Intermediate Hamiltonians for a Gaussian shell

In the continuum in three dimensions, H = −∇² + V(r) (ħ = 1, mass ½), with V(r) = −40e^(−(r − 1)²). Bound the lowest level E with ℓ = 0 and with ℓ = 1, by splitting off a solvable Coulomb Hamiltonian H₀ and projecting the rest on N functions. Errors, in brackets, are relative to the binding energy.

Bounds are rounded outwards (lower ones down, upper ones up), and the Sturmians' κ and Z in the safe direction. Errors come from the printed numbers.

Write H = H₀ + W with W > 0. By Cauchy–Schwarz, W ≥ Σ|i⟩(B⁻¹)ᵢⱼ⟨j| for any N functions, where Bᵢⱼ = ⟨i|1/W|j⟩. Bazley takes H₀'s lowest eigenstates, so the levels are bounded below by those of an N×N matrix, but capped at the first level of H₀ that is left out. Ritz's upper bound uses ⟨i|W|j⟩ in place of B⁻¹. Integrals and eigenvalues are enclosed in interval arithmetic, and errors are measured from the middle of a validated node count's interval. The tables give that matrix's lowest eigenvalue, the cap, and the resulting bounds.

For ℓ = 0, −33.99262 < E < −33.99261, and the next level is between −22.391 and −22.390. The base potential −51/r leaves W = 51/r − 40e^(−(r − 1)²). H₀'s levels begin −650.25, −2601/16 and −72.25, and its first two reduced radial functions are r e^(−51r/2) and (1 − 51r/4)r e^(−51r/4). In the first, ⟨1/W⟩ ≈ 0.00118611, whose inverse 843.092 replaces ⟨W⟩ ≈ 1283.99. For N = 2, with normalized functions, B ≈ [[0.00118611, −0.000470040], [−0.000470040, 0.00535955]] and B⁻¹ ≈ [[873.449, 76.6027], [76.6027, 193.301]].
N | matrix's lowest | cap | lower | Ritz | lower, next level
1 | 192.8 | −2601/16 | −163 (380%) | 634 (1970%) | −163 (628%)
2 | 3.97 | −72.25 | −72.3 (113%) | 18.9 (156%) | −72.3 (223%)
3 | −28.19 | −2601/64 | −40.7 (20%) | −19.8 (42%) | −40.7 (82%)
4 | −35.45 | −26.01 | −35.5 (4.4%) | −32.8 (3.5%) | −26.1 (17%)
6 | −34.514 | −2601/196 | −34.52 (1.6%) | −33.77 (0.65%) | −22.94 (2.5%)
The cap sets the lower bound on E at N = 1, 2 and 3.

The deeper base −81/r, tuned for N = 6, has the levels −6561/4, −6561/16 and −729/4. In its lowest state, ⟨1/W⟩ ≈ 0.000461936, whose inverse 2164.80 replaces ⟨W⟩ ≈ 3264.67. For N = 2, with normalized functions, B ≈ [[0.000461936, −0.000175605], [−0.000175605, 0.00191534]] and B⁻¹ ≈ [[2242.98, 205.644], [205.644, 540.955]].
N | matrix's lowest | cap | lower | Ritz | lower, next level
1 | 524.6 | −6561/16 | −411 (1110%) | 1625 (4880%) | −411 (1740%)
2 | 53.85 | −729/4 | −183 (438%) | 84 (347%) | −183 (717%)
3 | −5.97 | −6561/64 | −102.6 (202%) | 1.0 (103%) | −102.6 (358%)
4 | −25.72 | −65.61 | −65.7 (93%) | −21.9 (36%) | −65.7 (193%)
6 | −34.0046 | −6561/196 | −34.005 (0.036%) | −33.85 (0.42%) | −33.5 (50%)
The cap sets the lower bound on E at N = 1, 2, 3 and 4.

Bound Coulomb states are not complete, but the Sturmians Sₙ, which are r e^(−κr) times Laguerre polynomials orthonormal in the weight 1/r, are. With a base −Z/r, they make H₀ + κ² diagonal, with entries 2κ(n + 1) − Z for n = 0, 1, …. Projecting W on Sₙ/r then proves E ≥ −κ² if that diagonal plus B⁻¹ is positive, and no omitted entry is negative. Any Z ≥ 48 keeps W positive, and Z is taken about as large as the omitted entries allow. The Ritz column uses its own κ, at which −κ² is its result. For N = 1, κ = 12.75 and Z = 51 give the entries −25.5 and 0, and B⁻¹ ≈ 49.5231 lifts the first to 24. For N = 2, κ = 8.5 and Z = 51 give the entries −34, −17 and 0. Then B ≈ [[0.0206232, −0.00104309], [−0.00104309, 0.0227132]], and the sum [[14.6020, 2.23202], [2.23202, 27.1298]] has determinant 390.
N | κ | Z | lower | Sturmian Ritz | time
1 | 12.75 | 51 | −163 (380%) | −13.6 (60%) | 50 ms
2 | 8.5 | 51 | −72.3 (113%) | −23.1 (32%) | 0.2 s
3 | 6.38 | 51 | −40.8 (20%) | −29.3 (14%) | 0.3 s
4 | 5.844 | 58.4 | −34.16 (0.49%) | −32.9 (3.2%) | 0.5 s
6 | 5.83106 | 81 | −34.0013 (0.026%) | −33.86 (0.39%) | 0.8 s
From below, six Sturmians beat the best result with six bound states.

For ℓ = 1, −31.54202 < E < −31.54201, and the next level is between −18.93 and −18.92. With the base −51/r, H₀'s levels begin −2601/16, −72.25 and −2601/64, and its first two reduced radial functions are r²e^(−51r/4) and (1 − 17r/4)r²e^(−17r/2). In the first, ⟨1/W⟩ ≈ 0.00433939, whose inverse 230.447 replaces ⟨W⟩ ≈ 304.132. For N = 2, with normalized functions, B ≈ [[0.004339390, −0.002048714], [−0.002048714, 0.01702857]] and B⁻¹ ≈ [[244.325, 29.3948], [29.3948, 62.2613]].
N | matrix's lowest | cap | lower | Ritz | lower, next level
1 | 67.88 | −72.25 | −72.3 (129%) | 142 (550%) | −72.3 (282%)
2 | −18.60 | −2601/64 | −40.7 (29%) | −4.3 (86%) | −40.7 (115%)
3 | −33.71 | −26.01 | −33.8 (7.2%) | −28.7 (9.0%) | −26.1 (38%)
4 | −32.72 | −289/16 | −32.8 (4.0%) | −30.81 (2.3%) | −20.4 (7.8%)
6 | −31.864 | −2601/256 | −31.87 (1.0%) | −31.42 (0.39%) | −20.3 (7.3%)
The cap sets the lower bound on E at N = 1 and 2.

The deeper base −81/r, tuned for N = 6, has the levels −6561/16, −729/4 and −6561/64. In its lowest state, ⟨1/W⟩ ≈ 0.001583323, whose inverse 631.583 replaces ⟨W⟩ ≈ 801.546. For N = 2, with normalized functions, B ≈ [[0.001583323, −0.0006047068], [−0.0006047068, 0.004348913]] and B⁻¹ ≈ [[667.005, 92.7455], [92.7455, 242.839]].
N | matrix's lowest | cap | lower | Ritz | lower, next level
1 | 221.5 | −729/4 | −183 (480%) | 392 (1340%) | −183 (867%)
2 | 23.71 | −6561/64 | −102.6 (225%) | 40.2 (227%) | −102.6 (442%)
3 | −17.39 | −65.61 | −65.7 (108%) | −10.8 (66%) | −65.7 (247%)
4 | −30.49 | −729/16 | −45.6 (45%) | −28.3 (10%) | −45.6 (141%)
6 | −31.54805 | −6561/256 | −31.5481 (0.019%) | −31.528 (0.044%) | −25.7 (36%)
The cap sets the lower bound on E at N = 1, 2, 3 and 4.

With Sturmians, the entries are 2κ(n + 2) − Z. For N = 1, κ = 8.5 and Z = 51 give the entries −17 and 0, and B⁻¹ ≈ 44.8364 lifts the first to 28. For N = 2, κ = 6.38 and Z = 51 give the entries −25.48, −12.72 and 0.04. Then B ≈ [[0.0243768, −0.00533862], [−0.00533862, 0.0355147]], and the sum [[16.9391, 6.37650], [6.37650, 16.3959]] has determinant 240.
N | κ | Z | lower | Sturmian Ritz | time
1 | 8.5 | 51 | −72.3 (129%) | −16.2 (49%) | 60 ms
2 | 6.38 | 51 | −40.8 (29%) | −25.1 (20%) | 0.2 s
3 | 5.639 | 56.3 | −31.80 (0.82%) | −29.9 (5.2%) | 0.5 s
4 | 5.624 | 67 | −31.630 (0.28%) | −31.33 (0.67%) | 0.6 s
6 | 5.61677 | 89 | −31.5482 (0.020%) | −31.518 (0.076%) | 0.9 s
From below, these Sturmians don't beat the best result with six bound states.